Building the Kantorovich potential of four electrons on 10 sites of a honeycomb lattice

A finite lattice model has four electrons, at most one per site. Along two unit vectors at 60°, the sites are A (2,0), B (3,1), C (1,2), D (2,2), E (4,2), F (0,3), G (2,3), H (3,3), J (1,4), K (3,4):

   A
      B
   C D   E
  F   G H
     J   K

The Coulomb pair energy 120/r is rounded to w = 120, 69, 60, 45, 40, 35, 33, 26 at squared distances r² = 1, 3, 4, 7, 9, 12, 13, 21. The mean occupations are ρ = A 0.1, B 0.5, C 0.4, D 0.8, E 0.3, F 0.2, G 0.8, H 0.4, J 0.4, K 0.1. A plan is a mixture of configurations (lists of occupied sites) with these means, and V is the least mean repulsion of any plan. No quantum state with these occupations has less.

The pair energies are
   B  C   D  E   F   G   H   J   K
A 69 69  60 35  45  40  33  33  26
B    69 120 69  45  69  60  45  40
C       120 40 120  69  45  60  35
D           60  69 120  69  69  45
E               33  69 120  45  69
F                   60  40  69  33
G                      120 120  69
H                           69 120
J                               60

Given any potential u on the sites, call a configuration's repulsion minus its sum of u its net energy. If c is the lowest of the 210 net energies, averaging gives V ≥ c + Σ u_i ρ_i. Start from the Fermi–Amaldi potential, 3/4 of Σ_{j≠i} w_ij ρ_j, rounded: u = A 143, B 196, C 206, D 226, E 178, F 176, G 223, H 215, J 196, K 170. The lowest is BCHJ, with c = 348 − 196 − 206 − 215 − 196 = −465, so V ≥ −465 + 823.9 = 358.9.

If every lowest configuration has at most k electrons in a set S, but ρ(S) > k, raising u on S by δ gains δ(ρ(S) − k), until a fuller configuration ties. Each step scans many sets for an S with a large gain. It lists the configurations that are lowest, then one that ties with them soonest and its present net energy. A site written twice counts double, and is raised by 2δ.
1. S = BDEGH has ρ = 2.8 but gets 2 from BCHJ. BEFG has 3 there, at 345 − 196 − 178 − 176 − 223 = −428, so δ = 37. Now u = (143, 233, 206, 263, 215, 176, 260, 252, 196, 170), c = −539, V ≥ 388.5.
2. S = DG has ρ = 1.6 but gets at most 1 from BCHJ, BEFG. DEFG has 2 there, at 411 − 263 − 215 − 176 − 260 = −503, so δ = 36. Now u = (143, 233, 206, 299, 215, 176, 296, 252, 196, 170), c = −575, V ≥ 410.1.
3. S = CDGHJK has ρ = 2.9 but gets at most 2 from BEFG, DEFG. ADHJ has 3 there, at 333 − 143 − 299 − 252 − 196 = −557, so δ = 18. Now u = (143, 233, 224, 317, 215, 176, 314, 270, 214, 188), c = −611, V ≥ 426.3.
4. S = ABCDFGJ has ρ = 3.2 but gets 3 from ADHJ, DEFG. BDFG has 4 there, at 483 − 233 − 317 − 176 − 314 = −557, so δ = 54. Now u = (197, 287, 278, 371, 215, 230, 368, 270, 268, 188), c = −773, V ≥ 437.1.
5. S = CD has ρ = 1.2 but gets 1 from ADHJ, BDFG, DEFG. CDHJ has 2 there, at 432 − 278 − 371 − 270 − 268 = −755, so δ = 18. Now u = (197, 287, 296, 389, 215, 230, 368, 270, 268, 188), c = −791, V ≥ 440.7.
6. S = BDEGHJK has ρ = 3.3 but gets 3 from ADHJ, BDFG, CDHJ, DEFG. BDHJ has 4 there, at 432 − 287 − 389 − 270 − 268 = −782, so δ = 9. Now u = (197, 296, 296, 398, 224, 230, 377, 279, 277, 197), c = −818, V ≥ 443.4.
7. S = GJK has ρ = 1.3 but gets 1 from ADHJ, BDFG, BDHJ, CDHJ, DEFG. BCGK has 2 there, at 351 − 296 − 296 − 377 − 197 = −815, so δ = 3. Now u = (197, 296, 296, 398, 224, 230, 380, 279, 280, 200), c = −821, V ≥ 444.3.
8. S = DGHK has ρ = 2.1 but gets 2 from ADHJ, BCGK, BDFG, BDHJ, CDHJ, DEFG. CDGK has 3 there, at 458 − 296 − 398 − 380 − 200 = −816, so δ = 5. Now u = (197, 296, 296, 403, 224, 230, 385, 284, 280, 205), c = −831, V ≥ 444.8.
9. S = GJ has ρ = 1.2 but gets 1 from ADHJ, BCGK, BDFG, BDHJ, CDGK, CDHJ, DEFG. BCGJ has 2 there, at 432 − 296 − 296 − 385 − 280 = −825, so δ = 6. Now u = (197, 296, 296, 403, 224, 230, 391, 284, 286, 205), c = −837, V ≥ 446.
10. S = GH has ρ = 1.2 but gets 1 from ADHJ, BCGJ, BCGK, BDFG, BDHJ, CDGK, CDHJ, DEFG. BCGH has 2 there, at 432 − 296 − 296 − 391 − 284 = −835, so δ = 2. Now u = (197, 296, 296, 403, 224, 230, 393, 286, 286, 205), c = −839, V ≥ 446.4.
11. S = ABCDE has ρ = 2.1 but gets 2 from ADHJ, BCGH, BCGJ, BCGK, BDFG, BDHJ, CDGK, CDHJ, DEFG. CDEG has 3 there, at 478 − 296 − 403 − 224 − 393 = −838, so δ = 1. Now u = (198, 297, 297, 404, 225, 230, 393, 286, 286, 205), c = −841, V ≥ 446.5.
12. S = DGGHJ has ρ = 3.2 but gets at most 3 from ADHJ, BCGH, BCGJ, BCGK, BDFG, BDHJ, CDEG, CDGK, CDHJ, DEFG. ADGH has 4 there, at 442 − 198 − 404 − 393 − 286 = −839, so δ = 2. Now u = (198, 297, 297, 406, 225, 230, 397, 288, 288, 205), c = −847, V ≥ 446.9.
13. S = BDEGGHJK has ρ = 4.1 but gets at most 4 from ADGH, ADGJ, ADHJ, BCGH, BCGJ, BDFG, BDHJ, CDEG, CDGK, CDHJ, DEFG. BDGJ has 5 there, at 543 − 297 − 406 − 397 − 288 = −845, so δ = 2. Now u = (198, 299, 297, 408, 227, 230, 401, 290, 290, 207), c = −855, V ≥ 447.1.

The lowest configurations can now be mixed into ρ, and such a plan attains the bound:
probability | configuration | repulsion | sum of u
0.2 | BCGH | 69 + 69 + 60 + 69 + 45 + 120 = 432 | 1287
0.2 | BDHJ | 120 + 60 + 45 + 69 + 69 + 69 = 432 | 1287
0.2 | DEFG | 60 + 69 + 120 + 33 + 69 + 60 = 411 | 1266
0.1 | ADGJ | 60 + 40 + 33 + 120 + 69 + 120 = 442 | 1297
0.1 | BDGJ | 120 + 69 + 45 + 120 + 69 + 120 = 543 | 1398
0.1 | CDEG | 120 + 40 + 69 + 60 + 120 + 69 = 478 | 1333
0.1 | CDGK | 120 + 69 + 35 + 120 + 45 + 69 = 458 | 1313
Hence V = 0.2·432 + 0.2·432 + 0.2·411 + 0.1·442 + 0.1·543 + 0.1·478 + 0.1·458 = 447.1, which is 102.24 below the mean field, Σ_{i<j} w_ij ρ_i ρ_j = 549.34. Relative to that 102.24, the gap was 86% initially, 20% after step 3, 2.7% after step 7, 0.68% after step 10 and 0.20% after step 12.